Seven spin-polarized electrons on Haldane's sphere at 2l = 17 with softened Coulomb repulsion

N = 7 spin-polarized electrons share the 18 orbitals of one Landau level on a sphere, a finite shell with l = 17/2. That is one flux quantum below the value 2l = 3 N − 3 of Laughlin's ν = 1/3 state. With n_m the number of pairs of angular momentum 2l − m (m odd), and Haldane's pseudopotentials V_m as coefficients,
H = 0.4093 n₁ + 0.2897 n₃ + 0.2403 n₅ + 0.2134 n₇ + 0.1968 n₉ + 0.1861 n₁₁ + 0.1793 n₁₃ + 0.1753 n₁₅ + 0.1737 n₁₇.
These are the rounded values for 1/√(r² + 1) (in units of e²/εℓ) in the n = 0 Landau level, with r the chord in magnetic lengths ℓ and radius √(17/2). There is no neutralizing background. Bound the ground-state energy E.

Bounds are rounded outwards (lower ones down, upper ones up), and the certificate's constant down. Gaps come from the printed numbers.

The 9 numbers n_m ≥ 0 sum to 21. Spread evenly over the pair states they give 5.604, the mean energy of all 31,824 states. The occupations 100000111110000001 of the L_z orbitals give E ≤ 5.233. An unrestricted determinant (70 ms) gives E ≤ 5.174. The best vector in 1,117 occupation states (40 ms) gives E ≤ 5.065. Gaps to the best upper bound are given as shares of the 0.539 gained below that mean.

Minimizing ⟨H⟩ over mean n_m, under conditions that every state obeys, bounds E from below. The rank-k density multipole has the square G_k = 7 + 2 Σ R_k(m) n_m ≥ 0, where the 6j symbol in R_k(m) = 18(−1)^m{17/2 17/2 17−m; 17/2 17/2 k} makes it a polynomial in x = (17 − m)(18 − m)/161.5 − 1: R₁ = x, R₂ = (969 x² + 6 x − 323)/640.
With G₁ alone, the minimum 4.783 has n₅ ≈ 11.22 and n₇ ≈ 9.78, where R₁ ≈ −0.034, −0.319 and G₁ = 0. Dually, with rounded multipliers, every V_m ≥ 0.2435 + 0.0944 R₁, and Σ R_k n_m ≥ −3.5, so E ≥ 21·0.2435 − 3.5·0.0944 ≥ 4.783.
With G₁ and G₂ alone, the minimum 4.963 has n₃ ≈ 4.15, n₅ ≈ 12.53 and n₁₇ ≈ 4.32, where R₂ ≈ −0.365, −0.503, 1.000 and G₁ = G₂ = 0. Dually, again with rounded multipliers, every V_m ≥ 0.2648 + 0.1312 R₁ + 0.0400 R₂, so E ≥ 21·0.2648 − 3.5·0.1712 ≥ 4.961.
With G₁, …, G₃ alone, the minimum 4.985 has n₃ ≈ 5.75, n₅ ≈ 9.47, n₁₁ ≈ 1.15 and n₁₃ ≈ 4.62, where R₃ ≈ −0.402, 0.036, 0.110, −0.358 and G₁ = G₂ = G₃ = 0.
Each row gives the bound, and the multipole that its minimum violates most, both from unrounded n_m.
conditions | E ≥ | gap | worst multipole | time
G_k, k ≤ 1 | 4.783 | 52% | G₂ = −11 | <1 ms
G_k, k ≤ 2 | 4.963 | 19% | G₁₁ = −11 | <1 ms
G_k, k ≤ 3 | 4.985 | 15% | G₁₁ = −3.0 | <1 ms
G_k, k ≤ 4 | 4.985 | 15% | G₁₁ = −3.0 | <1 ms
G_k, k ≤ 5 | 4.985 | 15% | G₁₁ = −3.0 | <1 ms
G_k, k ≤ 6 | 4.985 | 15% | G₁₁ = −2.4 | 1 ms
G_k, k ≤ 8 | 4.985 | 15% | G₁₁ = −2.4 | 1 ms
G_k, k ≤ 10 | 4.985 | 15% | G₁₁ = −2.4 | 2 ms
G_k, k ≤ 12 | 4.986 | 15% | all ≥ 0 | 2 ms
Onsager's choice, subtracting the potential's own multipole expansion, gives 4.741 (gap 60%).

A rounded certificate for the full linear program subtracts
0.0703 G₁ + 0.0268 G₂ + 0.0057 G₃ + 0.0001 G₁₁
from H, leaving the constant −0.72030 and pair energies ≥ 0.27167. So E ≥ 21·0.27167 − 0.72030 ≥ 4.984. The best trial state's excess of 0.081 over that sits, by unrounded values, in G₂ (28%), n₁ (25%), G₃ (23%), G₁ (17%) and n₇ (3%), with the other 4% in smaller terms. The unrounded certificate, which isn't printed, proves the stronger 4.986.

For cubic O, O†O + OO† has no three-body part, so it constrains the n_m too. Its positivity for O = a†a†a† (T1: 21 blocks up to 3×3, 20 ms) gives 4.991 (gap 14%). Adding O = a†a†a (T2: 25 blocks up to 9×9, 90 ms) gives 5.019 (gap 8.5%). In all, 5.019 ≤ E ≤ 5.065, with the lower bound from the run with T2, whose own certificate isn't printed.

The mean n_m at each optimum, and the structure factor from all the unrounded n_m (uncertified):
m | x | spread evenly | linear program | + T1, T2 | best trial
1 | 0.68 | 4.53 | 0 | 0.04 | 0.61
3 | 0.30 | 3.98 | 5.80 | 7.93 | 6.93
5 | −0.03 | 3.43 | 9.33 | 4.22 | 4.23
7 | −0.32 | 2.88 | 0 | 1.86 | 2.56
9 | −0.55 | 2.33 | 0 | 2.09 | 2.24
11 | −0.74 | 1.78 | 2.38 | 2.38 | 2.03
13 | −0.88 | 1.24 | 2.29 | 1.68 | 1.48
15 | −0.96 | 0.69 | 1.21 | 0.71 | 0.78
17 | −1.00 | 0.14 | 0 | 0.10 | 0.15
G_k/7 for k = 1, …, 12, linear program: 0, 0, 0, 2.08, 1.81, 0.24, 0.90, 1.20, 0.91, 0.19, 0, 0.03.
+ T1, T2: 0.00, 0.09, 0.30, 1.27, 1.85, 1.18, 0.83, 0.55, 0.38, 0.33, 0.39, 0.54.
Best trial: 0.03, 0.12, 0.46, 1.26, 1.52, 1.15, 0.82, 0.59, 0.46, 0.42, 0.46, 0.55.

Adding ⟨H⟩ ≤ 5.065 and extremizing each quantity proves that every ground state has ⟨n₁⟩ ≤ 1.18, 4.31 ≤ ⟨n₃⟩ ≤ 9.12, 4.45 ≤ ⟨G₅⟩ ≤ 16.44 and G₁ ≤ 0.562. As L(L + 1) = 80.75 G₁, its angular momentum is L ≤ 11/2, out of a possible 77/2.